Laser alignment of singlet GeF₂ at 500 GW/cm²

Treat singlet GeF₂ as a rigid rotor with polarizabilities 4.91, 4.56 and 4.07 Å³ along its principal axes of inertia a, b and c (B3LYP/def2-TZVPPD), in a linearly polarized, nonresonant laser. With no angular momentum about the polarization, a state is a function of the polarization's direction n = (x, y, z) in that frame. In GHz, with L = −i n×∇ on the unit sphere, rounded rotational constants, a coupling of 0.3163 per Å³·GW/cm² and an isotropic shift dropped,

H = 15 L_x² + 7.61 L_y² + 5.05 L_z² − 133x² − 77y².

Ignoring nuclear spin, bound the ground level E, the distance δ to the lowest level that is odd under n → −n, and the alignment ⟨x²⟩. All claims are about this model, not about experiment.

Bounds, including derived ones, are rounded outwards (lower ones down, upper ones up). Percentages come from the printed numbers.

Write X = x², Y = y² and Z = z², so that X + Y + Z = 1. Since ‖(iL_x − w·yz)ψ‖² ≥ 0, L_x² ≥ w(Z − Y) − w²YZ for any real w, and cyclically for the other axes. The choices w = (−0.853, 3.49, −2.81) give

15 L_x² ≥ −12.795(Z − Y) − 10.914135YZ,
7.61 L_y² ≥ 26.5589(X − Z) − 92.690561ZX,
5.05 L_z² ≥ −14.1905(Y − X) − 39.875305XY,

so H ≥ U ≈ −92.251X − 78.396Y − 39.354Z − 10.914YZ − 92.691ZX − 39.875XY. A quadratic on a triangle is lowest at a corner, or at a stationary point of an edge or of the inside. The corners give −92.251, −78.396 and −39.354, and the stationary points −96.522 at (0.785, 0, 0.215) and −96.495 at (0.674, 0.326, 0). Hence E ≥ −96.53, where the potential alone gives −133.

The table shows what each square is worth, with the other w's optimized again. If the w's add to zero, U is the local energy of the exponential of a quadratic form, as in Barta's method. Slack is the distance to the best upper bound below, −91.89831914, relative to the zero-point energy 41.1.

choice | bound | slack
all three free | −96.53 | 11%
sum zero: (−0.76, 3.5, −2.74) | −96.60 | 11%
without 15 L_x² | −97.35 | 13%
without 7.61 L_y² | −112.4 | 50%
without 5.05 L_z² | −103.7 | 29%

Here the third free parameter gains almost nothing over Barta's form.

From above, |x|³ has ⟨x²⟩ = 7/9 and energy 12.66·9/5 − 133·7/9 − 77/9, so E ≤ −89.21, too high by 6.5% of the zero-point energy. To converge, keep the spherical harmonics of one parity up to degree J (Ritz's upper bound), and among the rest replace the potential by −133. That lowers H and leaves only degree J + 2 coupled, while higher degrees lie above 5.05(J + 4)(J + 5) − 133.

J (even, odd) | E | odd level | δ | time
0, 1 | [−115, −70] | [−99, −82] | [−29, 33] | 10 ms
2, 3 | [−92.8, −90.3] | [−90.88, −90.49] | [−0.6, 2.4] | 10 ms
4, 5 | [−91.905, −91.870] | [−90.7846, −90.7815] | [1.085, 1.124] | 20 ms
6, 7 | [−91.89834, −91.89817] | [−90.7841490, −90.7841401] | [1.11402, 1.11420] | 20 ms
8, 9 | [−91.89831946, −91.89831914] | [−90.784148133, −90.784148116] | [1.11417, 1.11418] | 30 ms

This passes the three squares at J = 2. Without the laser δ would be 12.66, so it is now 0.088 of that. E is concave in the coefficient 133 of −x², with slope −⟨x²⟩. It is at least −91.1892 at 132 and −92.6098 at 134, and at most −91.8983 midway. So (−91.1892 + 91.8983)/1 ≤ ⟨x²⟩ ≤ (−91.8983 + 92.6098)/1, and the a axis of singlet GeF₂ has 0.7091 ≤ ⟨x²⟩ ≤ 0.7115. The last Ritz state has means (0.71, 0.162, 0.128) for (X, Y, Z), uncertified.

Gaps and ratios use the printed bounds unless stated. Intermediate decimals and uncertified values are each rounded from full precision.